Local energies for the Bose–Hubbard model on a triangle with three tails

The bonds ⟨ij⟩ are 1–2, 1–3, 1–4, 2–3, 2–5, 3–6. N bosons have H = −Σ t(bᵢ†bⱼ + bⱼ†bᵢ) + Σ U nᵢ(nᵢ − 1)/2. Enclose the lowest eigenvalue E₀ for
  (a) N = 3; t = 1 on 1–2, 1–3, 2–3 and 2 elsewhere; U = 6 on sites 1, 2, 3 and 1 elsewhere
  (b) N = 3; t = 2 on 1–2, 1–3, 2–3 and 1 elsewhere; U = −1 on sites 1, 2, 3 and 3 elsewhere

Bounds are rounded outwards (lower ones down, upper ones up). Percentages come from the rounded numbers as printed.

(a) Use the symmetric wavefunction ψ of the N positions, labelled by the sites' occupations. A hop from a site with n bosons then carries a factor n. No off-diagonal element is positive, so by Perron–Frobenius some ground state is nonnegative and has every symmetry. Up to the site permutations (1 2 3)(4 5 6) and (1 2)(4 5), the amplitudes (with their weights) are ψ₁ on 300000 (3), ψ₂ on 210000 (18), ψ₃ on 200100 (9), ψ₄ on 200010 (18), ψ₅ on 111000 (6), ψ₆ on 110100 (36), ψ₇ on 110001 (18), ψ₈ on 100200 (9), ψ₉ on 100110 (36), ψ₁₀ on 100020 (18), ψ₁₁ on 100011 (18), ψ₁₂ on 000300 (3), ψ₁₃ on 000210 (18), ψ₁₄ on 000111 (6). The weight w counts the configurations that share an amplitude, times N!/Π nᵢ!. H is symmetric for the squared norm Σ wψ², and ⟨H⟩ = Σ wψ(Hψ)/Σ wψ². On the amplitudes, H acts as
  (Hψ)₁ = 18ψ₁ − 6ψ₂ − 6ψ₃
  (Hψ)₂ = −ψ₁ + 3ψ₂ − 2ψ₄ − 2ψ₅ − 4ψ₆
  (Hψ)₃ = −2ψ₁ + 6ψ₃ − 4ψ₆ − 4ψ₈
  (Hψ)₄ = −2ψ₂ + 6ψ₄ − 2ψ₆ − 2ψ₇ − 4ψ₉
  (Hψ)₅ = −6ψ₂ − 6ψ₇
  (Hψ)₆ = −2ψ₂ − ψ₃ − ψ₄ − ψ₆ − ψ₇ − 2ψ₉ − 2ψ₁₀
  (Hψ)₇ = −2ψ₄ − 2ψ₅ − 2ψ₆ − 4ψ₁₁
  (Hψ)₈ = −4ψ₃ + ψ₈ − 2ψ₁₀ − 2ψ₁₂
  (Hψ)₉ = −2ψ₄ − 2ψ₆ − ψ₉ − ψ₁₁ − 2ψ₁₃
  (Hψ)₁₀ = −4ψ₆ − ψ₈ − 2ψ₁₃
  (Hψ)₁₁ = −4ψ₇ − 2ψ₉ − 2ψ₁₄
  (Hψ)₁₂ = −6ψ₈ + 3ψ₁₂
  (Hψ)₁₃ = −4ψ₉ − 2ψ₁₀ + ψ₁₃
  (Hψ)₁₄ = −6ψ₁₁
The row sums are 6, −6, −4, −4, −12, −10, −10, −7, −8, −7, −8, −3, −5, −6, so E₀ ≥ −12 (Gershgorin).

For any positive ψ, the lowest level is a weighted average of the entry-by-entry ratios Hψ/ψ, as the overlap of ψ with that nonnegative ground state shows. So the least ratio is a lower bound (Barta), while ⟨H⟩ is an upper bound. ψ = (2, 3, 2, 3, 5, 4, 4, 2, 3, 3, 3, 1, 2, 2) gives Hψ = (6, −25, −16, −16, −42, −31, −36, −14, −24, −22, −26, −9, −16, −18), with ratios of about 3, −8.33, −8, −5.33, −8.4, −7.75, −9, −7, −8, −7.33, −8.67, −9, −8, −9. The least gives E₀ ≥ −9, and ⟨H⟩ = (36 − 1350 − 288 − 864 − 1260 − 4464 − 2592 − 252 − 2592 − 1188 − 1404 − 27 − 576 − 216)/(12 + 162 + 36 + 162 + 150 + 576 + 288 + 36 + 324 + 162 + 162 + 3 + 72 + 24) = −1893/241 ≤ −7.8547.

ψ = (4, 10, 6, 8, 19, 12, 16, 5, 9, 8, 13, 3, 6, 10) gives Hψ = (−24, −76, −40, −64, −156, −96, −130, −41, −74, −65, −102, −21, −46, −78), with ratios of about −6, −7.6, −6.67, −8, −8.21, −8, −8.125, −8.2, −8.22, −8.125, −7.85, −7, −7.67, −7.8. The least gives E₀ ≥ −74/9 ≥ −8.2223, and ⟨H⟩ = (−288 − 13680 − 2160 − 9216 − 17784 − 41472 − 37440 − 1845 − 23976 − 9360 − 23868 − 189 − 4968 − 4680)/(48 + 1800 + 324 + 1152 + 2166 + 5184 + 4608 + 225 + 2916 + 1152 + 3042 + 27 + 648 + 600) ≤ −7.9912.

Hence −8.2223 ≤ E₀ ≤ −7.9912, a gap of 2.9% of the trial energy's depth below the best unsymmetrized configuration (at 0). Numerically (uncertified) E₀ ≈ −7.9974, so the lower bound has 97% of the slack.

(b) Now
  (Hψ)₁ = −3ψ₁ − 12ψ₂ − 3ψ₃
  (Hψ)₂ = −2ψ₁ − 7ψ₂ − ψ₄ − 4ψ₅ − 2ψ₆
  (Hψ)₃ = −ψ₁ − ψ₃ − 8ψ₆ − 2ψ₈
  (Hψ)₄ = −ψ₂ − ψ₄ − 4ψ₆ − 4ψ₇ − 2ψ₉
  (Hψ)₅ = −12ψ₂ − 3ψ₇
  (Hψ)₆ = −ψ₂ − 2ψ₃ − 2ψ₄ − 2ψ₆ − 2ψ₇ − ψ₉ − ψ₁₀
  (Hψ)₇ = −4ψ₄ − ψ₅ − 4ψ₆ − 2ψ₁₁
  (Hψ)₈ = −2ψ₃ + 3ψ₈ − 4ψ₁₀ − ψ₁₂
  (Hψ)₉ = −ψ₄ − ψ₆ − 2ψ₉ − 2ψ₁₁ − ψ₁₃
  (Hψ)₁₀ = −2ψ₆ − 2ψ₈ + ψ₁₀ − ψ₁₃
  (Hψ)₁₁ = −2ψ₇ − 4ψ₉ − ψ₁₄
  (Hψ)₁₂ = −3ψ₈ + 9ψ₁₂
  (Hψ)₁₃ = −2ψ₉ − ψ₁₀ + 3ψ₁₃
  (Hψ)₁₄ = −3ψ₁₁
The row sums are −18, −16, −12, −12, −15, −11, −11, −4, −7, −4, −7, 6, 0, −3, so E₀ ≥ −18.

ψ = (6, 5, 2, 2, 5, 2, 2, 1, 1, 1, 1, 1, 1, 1) gives Hψ = (−84, −73, −26, −25, −66, −23, −23, −6, −9, −6, −9, 6, 0, −3), with ratios −14, −14.6, −13, −12.5, −13.2, −11.5, −11.5, −6, −9, −6, −9, 6, 0, −3. The least gives E₀ ≥ −73/5 = −14.6, and ⟨H⟩ = (−1512 − 6570 − 468 − 900 − 1980 − 1656 − 828 − 54 − 324 − 108 − 162 + 18 − 18)/(108 + 450 + 36 + 72 + 150 + 144 + 72 + 9 + 36 + 18 + 18 + 3 + 18 + 6) = −2427/190 ≤ −12.7736.

ψ = (19, 16, 5, 4, 15, 4, 4, 1, 1, 1, 1, 1, 1, 1) gives Hψ = (−264, −222, −58, −54, −204, −52, −49, −12, −13, −10, −13, 6, 0, −3), with ratios of about −13.89, −13.875, −11.6, −13.5, −13.6, −13, −12.25, −12, −13, −10, −13, 6, 0, −3. The least gives E₀ ≥ −264/19 ≥ −13.8948, and ⟨H⟩ = (−15048 − 63936 − 2610 − 3888 − 18360 − 7488 − 3528 − 108 − 468 − 180 − 234 + 18 − 18)/(1083 + 4608 + 225 + 288 + 1350 + 576 + 288 + 9 + 36 + 18 + 18 + 3 + 18 + 6) ≤ −13.5876.

Hence −13.8948 ≤ E₀ ≤ −13.5876, a gap of 2.9% of the trial energy's depth below the best unsymmetrized configuration (at −3). Numerically E₀ ≈ −13.6680, so the lower bound has 74% of the slack.